5 spin-polarized fermions with linear and harmonic forces in 2D

In the 2D continuum (ħ = 1), 5 spin-polarized fermions have H = Σ pᵢ²/2 + Σ (rᵢⱼ + rᵢⱼ²/10), with 10 pairs. Bound the lowest energy E at zero total momentum.

Final and intermediate bounds are rounded outwards (lower ones down, upper ones up), with their coefficients rounded in the safe direction. Gaps come from the printed numbers.

1. Hall and Post's identity. At zero total momentum Σ pᵢ² = Σ (pᵢ − pⱼ)²/5, so H is 2/5 of a sum over pairs of h = −∇² + 5r/2 + r²/4. All 10 pairs are odd in r.

2. A Coulomb envelope. Positive powers of r are convex in 1/r, so they lie above their tangents, and −∇² − g/r ≥ −g²/(2ℓ + 1)² at angular momentum ℓ.
Touching at r = 1.14, h ≥ −∇² + 6.6747 − 3.989772/r ≥ 6.6747 − 3.989772²/9 ≥ 4.9060 for odd pairs.
So E ≥ 4·4.9060 = 19.624.

3. Local energies. If φu > 0 and Q = r(h − ε)(φu)/φ ≥ 0, then h ≥ ε at that angular momentum, by Barta's inequality. The polynomial u is the series solution of Q = 0, cut off and rounded down.
Odd pairs are lowest at ℓ = 1.
ε = 5.54, φ = r·exp(−1.3r − 0.2r²): Q = −ru″ − (3 − 2.6r − 0.8r²)u′ + (3.9 − 5.63r + 1.46r² + 0.09r³)u.
Then u = 1 + 1.3r gives Q ≥ 2.82r − 4.82r² + 1.98r³ + 0.117r⁴ ≥ r(r − 1.11)²(2.239 + 0.117r), term by term.
ε = 5.69, φ = r·exp(−1.7r − 0.2r²): Q = −ru″ − (3 − 3.4r − 0.8r²)u′ + (5.1 − 6.98r + 1.14r² + 0.09r³)u.
Then u = 1 + 1.7r + 0.933r² gives Q ≥ 0.006r + 1.736r² − 2.992r³ + 1.216r⁴ + 0.08397r⁵ ≥ r²(r − 1.11)²(1.402 + 0.08397r), term by term.
ε = 5.76, φ = r·exp(−2.1r − 0.2r²): Q = −ru″ − (3 − 4.2r − 0.8r²)u′ + (6.3 − 8.57r + 0.82r² + 0.09r³)u.
Then u = 1 + 2.1r + 1.68r² + 0.613r³ gives Q ≥ 0.04r + 0.004r² + 1.688r³ − 2.216r⁴ + 0.6538r⁵ + 0.05517r⁶ ≥ r³(r − 1.44)²(0.8126 + 0.05517r), term by term.
ε = 5.804, φ = r·exp(−2.8r − 0.2r²): Q = −ru″ − (3 − 5.6r − 0.8r²)u′ + (8.4 − 12.044r + 0.26r² + 0.09r³)u.
Then u = 1 + 2.8r + 3.394r² + 2.353r³ + 1.027r⁴ + 0.2878r⁵ + 0.04813r⁶ gives Q ≥ 0.004r + 0.0042r² + 0.018664r³ + 0.000708r⁴ + 0.000132r⁵ + 0.18518r⁶ − 0.18140r⁷ + 0.038415r⁸ + 0.0043317r⁹ ≥ r⁶(r − 1.81)²(0.05409 + 0.0043317r), term by term.
The first polynomial gives E ≥ 4·5.54 = 22.16, and the last E ≥ 4·5.804 = 23.216.

4. A trial state. Fill the unit oscillator's orbitals, labelled by right and left circular quanta: (0,0) (1,0) (0,1) (2,0) (1,1) for all spins parallel. The pair distribution follows from the form factors ⟨a|e^(ik·r)|b⟩, quoted without e^(−x/2), where x = k²/2. Each mode contributes the Laguerre polynomial Lₙ(y) on the diagonal, and the squared modulus (m!/n!)y^(n−m)[Lₘ^(n−m)(y)]² between m < n quanta, with y = x/2. The squared form factors between different orbitals are x/2 for (0,0)(1,0), (0,0)(0,1); x²/8 for (0,0)(2,0); x²/4 for (0,0)(1,1), (1,0)(0,1); x − x²/2 + x³/16 for (1,0)(2,0); x/2 − x²/2 + x³/8 for (1,0)(1,1), (0,1)(1,1); x³/16 for (0,1)(2,0); x²/2 − x³/4 + x⁴/32 for (2,0)(1,1).
The diagonal form factors sum to 5 − 3x + 3x²/8, whose square is 25 − 30x + 51x²/4 − 9x³/4 + 9x⁴/64.
Exchange removes the sum of all squared moduli, 5 + 5x²/2 − x³/2 + 9x⁴/64.
Halving the rest, Σ⟨e^(ik·rᵢⱼ)⟩ = (10 − 15x + 41x²/8 − 7x³/8)e^(−x). By Fourier transformation, xʲe^(−x) adds to ⟨rˢ⟩ the Gaussian's value times (−s/2)(1 − s/2)…(j − 1 − s/2).
In Σ⟨rᵢⱼ⟩ the powers of x count as 1, −1/2, −1/4, −3/8 times √(π/2), which gives (10 + 15/2 − 41/32 + 21/64)·√(π/2) ≤ 20.739.
In Σ⟨rᵢⱼ²⟩ the powers of x count as 1, −1, 0, 0 times 2, which gives (10 + 15)·2 = 50.
No particle can lose a quantum, so the centre of mass is in its ground state, and the relative motion has the oscillator energy 6 + 4 = 10, half of it kinetic.

5. The upper bound. Stretching that state by t gives ⟨H⟩ ≤ 5/t² + 20.739t + 5t². At t = 0.71, E ≤ 27.164.

Result: 23.216 ≤ E ≤ 27.164. Relative to the trial state's kinetic energy, 5/0.71² ≈ 9.92, the gaps are 76.0% (Coulomb envelope), 50.4% (first polynomial) and 39.8% (last polynomial). The pair's numerical solution, which guided each ε, would give 23.244 (uncertified).

Second case. 5 spin-polarized fermions have H = Σ pᵢ²/2 + Σ (rᵢⱼ + rᵢⱼ²), with 10 pairs.

1. Hall and Post's identity. At zero total momentum Σ pᵢ² = Σ (pᵢ − pⱼ)²/5, so H is 2/5 of a sum over pairs of h = −∇² + 5r/2 + 5r²/2. All 10 pairs are odd in r.

2. A Coulomb envelope.
Touching at r = 0.87, h ≥ −∇² + 10.02675 − 5.184765/r ≥ 10.02675 − 5.184765²/9 ≥ 7.039 for odd pairs.
So E ≥ 4·7.039 ≥ 28.15.

3. Local energies.
Odd pairs are lowest at ℓ = 1.
ε = 8.58, φ = r·exp(−1.1r − 0.63r²): Q = −ru″ − (3 − 2.2r − 2.52r²)u′ + (3.3 − 4.75r − 0.272r² + 0.9124r³)u.
Then u = 1 + 1.1r gives Q ≥ 1.3r − 2.73r² + 0.613r³ + r⁴ ≥ r(r − 0.772)²(2.157 + r), term by term.
ε = 8.75, φ = r·exp(−1.6r − 0.63r²): Q = −ru″ − (3 − 3.2r − 2.52r²)u′ + (4.8 − 6.27r − 1.532r² + 0.9124r³)u.
Then u = 1 + 1.6r + 0.816r² gives Q ≥ 0.002r + 1.607r² − 2.543r³ + 0.2097r⁴ + 0.7445r⁵ ≥ r²(r − 0.978)²(1.665 + 0.7445r), term by term.
ε = 8.79, φ = r·exp(−2r − 0.63r²): Q = −ru″ − (3 − 4r − 2.52r²)u′ + (6 − 7.75r − 2.54r² + 0.9124r³)u.
Then u = 1 + 2r + 1.53r² + 0.561r³ gives Q ≥ 0.01r + 0.005r² + 1.784r³ − 2.168r⁴ − 0.02897r⁵ + 0.5118r⁶ ≥ r³(r − 1.21)²(1.209 + 0.5118r), term by term.
ε = 8.814, φ = r·exp(−2.3r − 0.63r²): Q = −ru″ − (3 − 4.6r − 2.52r²)u′ + (6.9 − 9.064r − 3.296r² + 0.9124r³)u.
Then u = 1 + 2.3r + 2.173r² + 1.109r³ + 0.3143r⁴ gives Q ≥ 0.002r + 0.0031r² + 0.000548r³ + 1.2201r⁴ − 1.3533r⁵ − 0.024082r⁶ + 0.28676r⁷ ≥ r⁴(r − 1.3)²(0.721 + 0.28676r), term by term.
The first polynomial gives E ≥ 4·8.58 = 34.32, and the last E ≥ 4·8.814 ≥ 35.25.

4. A trial state. As in the last case.

5. The upper bound. Stretching that state by t gives ⟨H⟩ ≤ 5/t² + 20.739t + 50t². At t = 0.52, E ≤ 42.80.

Result: 35.25 ≤ E ≤ 42.80. Relative to the trial state's kinetic energy, 5/0.52² ≈ 18.5, the gaps are 79.2% (Coulomb envelope), 45.8% (first polynomial) and 40.8% (last polynomial). The pair's numerical solution would give 35.36 (uncertified).